The Hartree–Fock weight in NCl⁺, from energy moments

NCl⁺ has a bond of 1.49 Å, with z pointing from N to Cl. Ĥ is the Coulomb Hamiltonian of 11 electrons (12 more are frozen) in 8 orbitals: 5σ² 6σ² 7σ² 2π⁴ 3π¹ of Hartree–Fock (ROHF) in cc-pVTZ, and the 2 virtual combinations closest to the STO-3G space. Its rounded integrals define a finite-basis problem, not the continuum one. Energies are in mEh, with totals counted from E(ROHF) = −513.489 Eh. The spin-averaged Fock levels are 5σ −1699 (54% on Cl), 6σ −1258 (60% on Cl), 7σ −955 (68% on N), 2π −920/−904, 3π −534/−272 and 8σ 80 (54% on Cl). Percentages are uncertified weights of orbitals on atoms and, below, of vectors in excitations i → a of the ROHF determinant (only the largest are listed).

ψ is the lowest of 252 ²B₁ states (in C₂v), with energy E₀. Bound w = |⟨Φ|ψ⟩|², for the ROHF determinant Φ, from its Lanczos coefficients a_k (diagonal) and b_k, which encode its energy moments, and a sharp floor under the second level. Bounds are rounded outwards. Widths are taken from the printed bounds; other table entries, intermediate steps and diagnostics use unrounded values.

As exceptions, (V/D)², the share of the variance and the share of the slack come from the printed numbers.

The second ²B₁ level (91% 2π → 3π), rounded down, is β = 134. A verified Cholesky factorization of Ĥ − β plus a rank-one term proves that only ψ lies below it (this step needs the whole matrix, and is not timed below). So w is Φ's whole weight below 134. These are the heaviest excitations in ψ, each with the norm V and mean energy D of its part of ĤΦ, and the first-order weight (V/D)² (all uncertified):
excitation | coupling V | energy D | (V/D)² | weight in ψ
2π² → 3π² | 164 | 968 | 0.029 | 0.028
7σ 2π → 3π 8σ | 188 | 1163 | 0.026 | 0.017
2π → 3π | 15 | 235 | 0.0041 | 0.016
5σ 2π → 3π 8σ | 126 | 1863 | 0.0046 | 0.0037
7σ² → 8σ² | 102 | 1369 | 0.0056 | 0.0031

Their V² make up 69% of the variance, b₁² = 359.50². With a₁ = 0, Cantelli's inequality gives w ≥ 134²/(134² + 359.50²) ≈ 0.121. Next, a₂ = 1722.57, so the Ritz values are 861.285 ∓ √(861.285² + 359.50²) = −72.02 and 1794.59. As E₀ is below the first, averaging (Ĥ − 1794.59)² in Φ gives w ≤ (359.50² + 1794.59²)/1866.61² ≈ 0.962 (Gauss). For the other side, the pivots of the Lanczos matrix minus β start from d₁ = −134, with d₂ = 1722.57 − 134 + 359.50²/134 = 2553.0. Closing the chain with a* = β + b₂²/d₂ = 134 + 801.02²/2553.0 = 385.3 makes β an eigenvalue, with the levels −173.1, 134 and 2147 (Gauss–Radau) and the lowest eigenvector (1, −0.4815, 0.6907). No spectrum with these moments has less weight below β (Chebyshev–Markov–Stieltjes), so w ≥ 1/(1 + 0.4815² + 0.6907²) ≈ 0.585.

Repeating this for 10 steps (0.5 ms to find a_k and b_k), the lowest levels also enclose E₀ (Lehmann, Ritz). The last column uses the uncertified w = 0.91444:
k | a_k | b_k | d_k | a* | E₀ ≥ | E₀ ≤ | w ≥ | w ≤ | width/(1 − w)
1 | 0 | 360 | −134 | −830 | −964.5 | 0 | 0.121 | 1 | 10
2 | 1723 | 801 | 2553 | 385 | −173.1 | −72.0 | 0.585 | 0.962 | 4.4
3 | 2439 | 1237 | 2053 | 879 | −108.8 | −83.3 | 0.804 | 0.945 | 1.6
4 | 2722 | 1478 | 1843 | 1319 | −96.6 | −86.9 | 0.870 | 0.935 | 0.76
5 | 2957 | 1590 | 1638 | 1678 | −93.3 | −88.8 | 0.891 | 0.928 | 0.43
6 | 3363 | 1389 | 1685 | 1280 | −91.8 | −89.9 | 0.903 | 0.922 | 0.22
7 | 2401 | 948 | 1121 | 935 | −91.17 | −90.49 | 0.9096 | 0.9173 | 0.090
8 | 2205 | 1029 | 1269 | 968 | −90.93 | −90.67 | 0.9123 | 0.9156 | 0.039
9 | 2484 | 1244 | 1516 | 1154 | −90.829 | −90.731 | 0.9135 | 0.9150 | 0.018
10 | 2926 | 1339 | 1772 | 1146 | −90.789 | −90.751 | 0.91413 | 0.91473 | 0.0070

At k = 3, 78% of the slack is in the lower bound, whose spectrum puts 0.16 at 134. The true second level has 0.0011, and the heaviest excited levels have 0.0064 at 180 (92% 2π → 3π), 0.020 at 274 (73% 2π → 3π) and 0.0076 at 1354 (18% 7σ² → 8σ²), uncertified. Lowering β to 22 or −46 would leave w ≥ 0.562 or 0.135. Knowing E₀ = −90.77 would give Eckart's w ≥ 134/224.77 ≈ 0.596, and Gordon's w ≤ 1/(1 + (90.77/359.50)²) ≈ 0.941, and then [0.864, 0.927] at k = 2, [0.898, 0.921] at k = 3 and [0.9076, 0.9170] at k = 4.

Varying N–Cl, with new orbitals each time:
N–Cl | b₁ | a₂ | b₂ | β | w ≥ (Cantelli) | w at k = 2 | w later | heaviest excitation
1.30 Å | 363 | 2012 | 856 | 223 | 0.273 | [0.748, 0.971] | [0.9441, 0.9479] at k = 6 | 2.4% 2π² → 3π²
1.49 Å | 360 | 1723 | 801 | 134 | 0.121 | [0.585, 0.962] | [0.9123, 0.9156] at k = 8 | 2.8% 2π² → 3π²
1.70 Å | 341 | 1429 | 746 | 51 | 0.021 | [0.331, 0.952] | [0.8420, 0.8450] at k = 11 | 5.3% 2π → 3π
2.00 Å | 281 | 1086 | 581 | −32 | none | [0.039, 0.944] | [0.5525, 0.5570] at k = 16 | 22% 2π → 3π
2.40 Å | 238 | 994 | 476 | −72 | none | [0, 0.951] | [0.1046, 0.1088] at k = 20 | 48% 7σ 2π → 3π 8σ

So w falls at each step from 1.30 Å to 2.40 Å.